Barta's rule for spinless fermions on a graph of five sites and five bonds

The bonds ⟨ij⟩ are 1–2, 2–3, 2–4, 3–4, 4–5. N fermions have H = Σ [V nᵢnⱼ − t(cᵢ†cⱼ + cⱼ†cᵢ)]. Does Barta's rule, that E₀ ≥ min Hψ/ψ for positive ψ, apply to the lowest level E₀ of the sector named? Enclose that level.
  (a) N = 3; t = 3; V = 4; odd under the site swap (1 5)(2 4)
  (b) N = 3; t = 2; V = −1; odd under the site swap (1 5)(2 4)

Bounds are rounded outwards (lower ones down, upper ones up). Percentages come from the rounded numbers as printed.

(a) Label each site by its occupation, and order the creation operators by site. A symmetry relabels them, and reordering gives a sign. The amplitudes (with their weights) are ψ₁ on 11100 (2), ψ₂ on 11010 (2), ψ₃ on 11001 (2), ψ₄ on 10110 (2), ψ₅ on 10101 (1), ψ₆ on 01110 (1). The weight w counts the configurations that share an amplitude, up to a sign. H is symmetric for the squared norm Σ wψ², and ⟨H⟩ = Σ wψ(Hψ)/Σ wψ². Now
  (Hψ)₁ = 8ψ₁ − 3ψ₂ + 3ψ₄
  (Hψ)₂ = −3ψ₁ + 8ψ₂ − 3ψ₃ − 3ψ₄
  (Hψ)₃ = −3ψ₂ + ψ₃ − 3ψ₅
  (Hψ)₄ = 3ψ₁ − 3ψ₂ + 4ψ₄ − 3ψ₅ − 3ψ₆
  (Hψ)₅ = −6ψ₃ − 6ψ₄
  (Hψ)₆ = −6ψ₄ + 12ψ₆
The rule needs every off-diagonal element of H to be negative or zero. Around ψ₂ → ψ₁ → ψ₄ → ψ₂ the elements are −3, 3, −3. An odd number are positive, and changing the signs of amplitudes keeps the elements' product. So they cannot all be made negative, and the rule does not apply.

For an upper bound, ψ = (−1, 2, 6, 5, 11, 2) has Hψ = (1, −14, −33, −28, −66, −6) and ⟨H⟩ = (−2 − 56 − 396 − 280 − 726 − 12)/(2 + 8 + 72 + 50 + 121 + 4) = −1472/257 ≤ −5.7276.

Making every off-diagonal element negative can only lower E₀, as replacing ψ by |ψ| shows, and then the rule holds. That matrix maps (2, 3, 6, 6, 12, 2) to (−11, −18, −39, −33, −72, −12), so E₀ ≥ −13/2 = −6.5. Completing squares keeps the signs:
  ⟨ψ|H + 6|ψ⟩ = 2(−ψ₄ + 3ψ₆)² + 6(−ψ₃ − ψ₄ + ψ₅)² + (1/2)(−3ψ₂ + 4ψ₃ − 3ψ₄)² + (3/10)(4ψ₁ − 7ψ₂ + 5ψ₄)² + (4/55)(3ψ₁ + 11ψ₂)² + (248/11)ψ₁² ≥ 0,
so E₀ ≥ −6.

Hence −6 ≤ E₀ ≤ −5.7276, a gap of 4.8% of the trial energy's depth below the best unsymmetrized configuration (at 0). Numerically (uncertified) E₀ ≈ −5.7602, so the lower bound has 88% of the slack.

(b) Now
  (Hψ)₁ = −2ψ₁ − 2ψ₂ + 2ψ₄
  (Hψ)₂ = −2ψ₁ − 2ψ₂ − 2ψ₃ − 2ψ₄
  (Hψ)₃ = −2ψ₂ − 3ψ₃ − 2ψ₅
  (Hψ)₄ = 2ψ₁ − 2ψ₂ − ψ₄ − 2ψ₅ − 2ψ₆
  (Hψ)₅ = −4ψ₃ − 4ψ₄
  (Hψ)₆ = −4ψ₄ − 3ψ₆
Around ψ₂ → ψ₁ → ψ₄ → ψ₂ the elements are −2, 2, −2, so again the rule does not apply.

For an upper bound, ψ = (−1, 6, 8, 8, 9, 8) has Hψ = (6, −42, −54, −56, −64, −56) and ⟨H⟩ = (−12 − 504 − 864 − 896 − 576 − 448)/(2 + 72 + 128 + 128 + 81 + 64) = −132/19 ≤ −6.9473.

With its off-diagonal elements made negative, H maps (7, 9, 8, 11, 10, 10) to (−54, −70, −62, −83, −76, −74), so E₀ ≥ −70/9 ≥ −7.7778. Better,
  ⟨ψ|H + 7|ψ⟩ = 4(−ψ₄ + ψ₆)² + 2(−ψ₂ + 2ψ₃ − ψ₅)² + (2/5)(5ψ₁ − 2ψ₂ + 2ψ₄)² + (1/5)(−2ψ₂ − 4ψ₄ + 5ψ₅)² + (1/5)(−5ψ₂ + 4ψ₄)² + (3/5)ψ₂² ≥ 0,
so E₀ ≥ −7.

Hence −7 ≤ E₀ ≤ −6.9473, a gap of 1.3% of the trial energy's depth below the best unsymmetrized configuration (at −3). Numerically E₀ ≈ −6.9510, so the lower bound has 93% of the slack.